Lower bounds from spin-reflection positivity for an acyclic C₉H₁₁ radical in the extended Hubbard model

The molecule is C₉H₁₁, with the SMILES [CH2]C=CC(C=C)=CC=C. Its nine carbons, numbered in that order, have one π orbital each, and the eight bonds are 1–2–3–4–5–6, 7–8–9 and 4–7. The Hamiltonian is H = −t Σ hᵢⱼ + U Σ nᵢ↑nᵢ↓ + V Σ (nᵢ − 1)(nⱼ − 1), where hᵢⱼ = Σσ (c†ᵢσ cⱼσ + h.c.) hops along a bond. Here t = 1, U = 6 and V = 1.5 on the bonds, so energies are in units of t.

E(M) is the lowest energy of this finite lattice model with nine π electrons and Sᶻ = M, that is, with total spin at least M. We certify these energies and the spin gap.

Bounds are rounded outwards (lower ones down, upper ones up), unless marked ≈. Differences and percentages come from the printed numbers, and errors marked < are rounded up.

Atoms 1, 3, 5, 7 and 9 form one sublattice, against four in the other, and we start from half the difference, M = 1/2. Exchange particles and holes for the down spins, with a sign on one sublattice. A state becomes a 126×126 matrix W, indexed by the occupations a of five up electrons and b of five down holes. H acts as L(W) = TW + WT + D∘W, where T is the spinless hopping, ∘ multiplies entries, and D(a, b) = ½Σᵢⱼ Vᵢⱼ(aᵢ − bᵢ)(aⱼ − bⱼ) with Vᵢᵢ = 6. Moving one electron from atom 1 to 2 costs D = 6 − 1.5 = 4.5. The matrix V has no eigenvalue below 2.92, so the cross term −a·Vb is minus a Gram matrix.

Replacing a Hermitian W by |W| can't raise that term and changes no other, so some lowest state has W₀ ⪰ 0 (Lieb). If W ≻ 0 and L(W) ⪰ eW, then E(1/2) tr(W₀W) = tr(W₀L(W)) ≥ e tr(W₀W). This matrix form of Barta's bound needs only 126×126 factorizations for 15,876 amplitudes. The Hückel levels are ±2.053, ±1.414, ±1.209, ±0.570 and 0. W = 1 has L(W) = 2T, so the lowest five give e ≈ 2×(−5.246) = −10.492. The best determinant found gives −3.33921 and a converged Lanczos vector −4.25783. Errors below are measured from the latter, as shares of the correlation energy between the two, 0.91862.

The matrix exp(−βT) is a projected spin-density-wave state, and multiplying its entries by exp(−gD), a Jastrow factor, keeps it positive. With tr W² = 1 and δ = 10⁻⁷ added to the diagonal, the largest e and the Rayleigh quotient bracket E(1/2) (a dash is below −100):

β | g = 0 | g = 0.05 | g = 0.1 | g = 0.2 | g = 0.3
0.2 | [−6.9, −2.6] | [−7.5, −2.2] | [−8.0, −1.9] | [−8.8, −1.3] | [−9.4, −0.8]
0.4 | [−7.2, −3.57] | [−5.5, −3.42] | [−6.2, −3.1] | [−7.4, −2.3] | [−8.4, −1.6]
0.5 | [−16, −3.58] | [−5.5, −3.65] | [−5.5, −3.46] | [−6.9, −2.7] | [−8.0, −1.9]
1 | [–, −2.3] | [−27, −3.37] | [−10.0, −3.89] | [−5.4, −3.81] | [−6.7, −3.0]
2 | [–, −0.8] | [−52, −2.3] | [−20, −3.35] | [−7.7, −4.08] | [−6.7, −3.58]
5 | [–, −0.1] | [−66, −1.7] | [−31, −2.8] | [−16, −3.92] | [−13.8, −3.64]

The best lower bound here, at β = 1 and g = 0.2, errs by 124%, and the best upper bound, at β = 2 and g = 0.2, by 19%. Lanczos vectors grown from W = 1 needn't be positive, so δ is tuned for their lower bounds.

steps | least eigenvalue of W | δ | E(1/2) ≥ | error | E(1/2) ≤ | error
4 | −0.01 | 0.1 | −5.80 | 168% | −3.646 | 67%
8 | −0.02 | 0.1 | −5.88 | 177% | −4.153 | 11%
12 | −0.005 | 0.03 | −6.44 | 238% | −4.236 | 2.4%
16 | −0.001 | 0.01 | −5.55 | 141% | −4.2538 | 0.44%
24 | 8×10⁻⁵ | 0.001 | −4.64 | 42% | −4.25775 | 0.0087%
32 | 6×10⁻⁵ | 10⁻⁴ | −4.296 | 4.2% | −4.25783 | <0.002%

After 95 Lanczos steps, W's eigenvalues begin 0.697, 0.305, 0.295, 0.261 and 0.211. With δ = 10⁻⁷ it proves −4.25786 ≤ E(1/2) ≤ −4.25783, in 0.2 s. Other sectors go the same way.

M | size of W | free electrons | E(M) ≥ | E(M) ≤ | E(M) − E(M − 1)
1/2 | 126 | −10.492 | −4.2579 | −4.2578 | –
3/2 | 84 | −9.352 | −3.7726 | −3.7725 | [0.4852, 0.4854]
5/2 | 36 | −6.934 | −2.7688 | −2.7687 | [1.0037, 1.0039]
7/2 | 9 | −4.106 | −1.6490 | −1.6489 | [1.1197, 1.1199]
9/2 | 1 | 0.000 | 0.0000 | 0.0000 | [1.6489, 1.6490]

So the ground state is a doublet, and the lowest state of higher spin is 0.4852 to 0.4854 above it, against 1.140 for free electrons.